Extended Bose–Hubbard model on the square lattice with diagonals at filling 1/2

Each site of the infinite square lattice with diagonals (both diagonals of every square are bonds) holds any number of bosons, n = b†b. A site has 4 side bonds and 4 diagonal bonds.
H = −Σ_side K_ij − 3 Σ_diagonal K_ij + 8 Σ_side n_i n_j + 24 Σ_diagonal n_i n_j + Σ u_i, with K_ij = b_i†b_j + h.c. and u = 100n(n − 1).
Bound e, the lowest energy per site at mean density ⟨n⟩ = 1/2.

Bounds and percentage ranges are rounded outwards (lower ends down, upper ends up). Gaps and other percentages come from the printed numbers.

Anderson's bound writes H as a sum of overlapping cluster Hamiltonians h, each at least its lowest level. Single bonds need no chemical potential here. Each h conserves N = Σ n, so small N can be diagonalized (levels at or near the minimum are rounded down, to certified floors). For the tail of large N, h is bounded by a sum of one-site floors, since ±K_ij ≤ n_i + n_j, and n_i n_j ≥ 0.
A side bond has h = −K₁₂ + 8n₁n₂ + (1/16)(u₁ + u₂). On |1, 1⟩, |2, 0⟩ (symmetrized) it is [8, −2; −2, 25/2]. For N = 0…2 the lowest levels are 0, −1.0001, 7.24. For whole n the floor is 6.25n² − 7.25n ≥ 10n − 11 on each end, so h ≥ 10N − 22, which is at least 8 from N = 3 on.
A diagonal bond has 3 times the h of a side bond.
So e ≥ 2 × (−1.0001) + 2 × (−3.0003) ≥ −8.001.

Trial states bound e from above. The best Gutzwiller product of one-site states that was found has n = 1 on 1 of 2 sites, and n = 0 on 1 of 2 sites. On-site energy 0, neighbours' interaction 4 and hopping 0 give, allowing 0.001 for rounding errors, e ≤ 4.001. Products of clusters of 2 sites, holding 1/4 of the diagonal bonds, give 3.938. Those of 3 sites, holding 1/3 of the diagonal bonds, give 3.917. Those of 4 and 2 sites, holding 5/12 of the diagonal bonds, give 3.896.

In the table, a cluster's bonds first have equal weights within a class, each with its share of its ends. Then each u, n, K_ij and n_i n_j gets its own weight. The chemical potential is optimized for every entry. Sectors up to the listed N are certified one by one, on symmetric states, which hold the lowest level by Perron–Frobenius. A star is all the bonds at one site. A star's rim is the bonds among its tips. A 4-clique is four mutually bonded sites, and also counts as two triangles on one bond. Gaps from the reweighted bounds to 3.896 are relative to T = 0.210, the size of the hopping energy in the cluster product.
clusters | sites | N ≤ | states in the largest sector | e ≥ (equal) | e ≥ (reweighted) | gap | seconds
bonds | 2, 2 | 24 | 13 | −8.001 | −8.001 | 5665% | 0.2
triangles | 3 | 5 | 12 | −2.158 | −2.147 | 2878% | 0.2
4-cliques | 4 | 6 | 16 | −2.137 | −2.137 | 2873% | 0.1
two triangles on one bond | 4, 4, 4 | 8 | 95 | −1.235 | 2.207 | 804% | 2
stars | 9 | 16 | 8473 | −0.383 | −0.382 | 2037% | 7
stars with their rims | 9 | 16 | 93831 | 2.994 | 3.439 | 218% | 110

Once averaged over the lattice's symmetries, a state has the same ⟨n⟩, ⟨u⟩ and ⟨K⟩ throughout each class, and reweighting exploits that. The optimum of the equally weighted stars with their rims has these uncertified averages:
part | averages | its best share of the class's u or K
α: 1 site of degree 8 | ⟨n⟩ = 0.50, ⟨u⟩ = 0.031 | 0.44
β: 4 sites of degree 5 | ⟨n⟩ = 0.50, ⟨u⟩ = 0.062 | 0.14
γ: 4 sites of degree 3 | ⟨n⟩ = 0.50, ⟨u⟩ = 0.065 | 0.42
4 side bonds α–β | ⟨K⟩ = 0.06 | 0.67
4 diagonal bonds α–γ | ⟨K⟩ = 0.17 | 1.00
4 diagonal bonds β–β | ⟨K⟩ = 0.43 | <0.01
8 side bonds β–γ | ⟨K⟩ = 0.07 | 0.33
After reweighting, ⟨u⟩ = 0.040 on sites, ⟨K⟩ = 0.06 on side bonds and ⟨K⟩ = 0.17 to 0.28 on diagonal bonds. Leaving the weights of n, of u or of the bonds unoptimized gives 3.293, 3.413 or 2.995. With all weights free, also making equivalent sites agree on every P(n) up to n = 4 adds nothing visible. At the reweighted optimum (3.439) the 9-site cluster has N = 3 and 6 with weights 0.50 and 0.50 (other N have weight under 0.01), and P(n) ≈ 0.500, 0.500, <0.001, … on a site of degree 8, against 0.500, 0.500, <0.001, … in the cluster product. Thus 3.439 ≤ e ≤ 3.896, and the Gutzwiller bound is too high by 50% to 268% of T.

With the hopping scaled by s, using reweighted two triangles on one bond (the Gutzwiller bound stays at 4.001):
s | e ≥
1/4 | 3.890
1/2 | 3.553
3/4 | 2.987
5/4 | 1.239
3/2 | 0.110
2 | −2.530
As e is concave in s, the true hopping energy at s = 1 is at least (−2.53 − 3.896)/1 = −6.426.